Gap of an XYZ ferromagnet at its factorizing field on the triangular lattice with a site on every edge

Spins ½ sit on the triangular lattice with a site on every edge (each corner site has 6 neighbours; each edge site has 2 neighbours). H sums a term h over the bonds: P + (3/2)Q, where P projects on 2|↑↑⟩ − 3|↓↓⟩ and Q on the singlet. Bound the least nonzero level Δ in the limit of large tori.

All bounds are rounded outwards (lower ones down, upper ones up). The percentage width comes from the printed bounds.

In Pauli matrices, h = 5/8 − (63/104)XX′ − (15/104)YY′ − (1/8)ZZ′ − (5/52)(Z + Z′). The two uniform products of |↑⟩ ± (√6/3)|↓⟩ have zero energy, and overlap by 1/5 per site.

Upper bounds. Call one ground state's spin 0 and the orthogonal spin 1. Then h gives 01 the energy 63/52 and 11 the energy 1/13, with amplitude −15/52 for 01 ↔ 10 and −√6/13 for 01 ↔ 11. Waves of a few flips become orthogonal to both ground states on large tori. One flip spread evenly over all sites costs 3 × 12/13 = 36/13. The normalized uniform waves of one flip on corner sites, one flip on edge sites and two on bonds have the matrix [[189/26,−15√3/26,−6/13], [−15√3/26,63/26,−2√3/13], [−6/13,−2√3/13,191/26]], whose lowest level gives Δ ≤ 2.21. The best one-flip Bloch wave found gives Δ ≤ 2.23. Bloch waves of all configurations within 1, 2 moves of one flip (10, 46 per cell, 0.05 s) give 2.21, 2.20, and 99.4% of the best one's weight is on single flips. Allowing up to 5 moves gains nothing in the first 3 digits.

Lower bounds come from H² ≥ γH. In H², products of disjoint bonds are ≥ 0, and adjacent ones obey {h,h′} ≥ −c(h + h′), with c set by the worse parity sector of three spins:
on ↓↑↑, ↑↓↑, ↑↑↓, ↓↓↓: h + h′ = [[55,−39,0,−24], [−39,78,−39,0], [0,−39,55,−24], [−24,0,−24,72]]/52, {h,h′} = [[1248,−2145,2097,−1800], [−2145,3042,−2145,1872], [2097,−2145,1248,−1800], [−1800,1872,−1800,2592]]/2704, c = 0.2969 ≤ 0.297
Also h ≤ h² ≤ (3/2)h. So each bond is left with γ = 1 − 6 × 0.297 ≈ −0.78, which proves nothing.

Knabe's argument squares the star of bonds at each site, which counts each adjacent pair once and each h² twice. The star of 6 at corner sites has gap ≥ 1.113 and the star of 2 at edge sites has gap ≥ 0.917 (a root of 52x² − 185x + 126). Then each bond is left with γ = 1.113 + 0.917 − 3/2, and Δ ≥ 0.53.
The hexagons of bonds have gap ≥ 1.517. Square each instead, with weight 1/2 so that no product is overcounted, correct the count of h², and pay c for the adjacent pairs left over. Then each bond is left with γ = 1 × 1.517 − 4 × 0.297, and Δ ≥ 0.329.

A semidefinite program instead splits H² − γH, sharing out its nearby products and each P and Q among clusters so that every cluster's operator is ≥ 0:
clusters added | shapes so far | unknown weights | Δ ≥ | seconds
three connected sites | 2 | 4 | fails (≈ −0.43) | 0.02
a site with its neighbours and all their mutual bonds | 3 | 7 | 0.886 | 0.1
loops of 6 sites | 4 | 13 | 1.49 | 0.2
all connected sets of 4 | 7 | 34 | 1.68 | 0.2
all connected sets of 5 | 19 | 147 | 1.86 | 0.6
Without the products of disjoint bonds, the last row would give 0.888.

So 1.86 ≤ Δ ≤ 2.20, a width of 15% of the upper bound.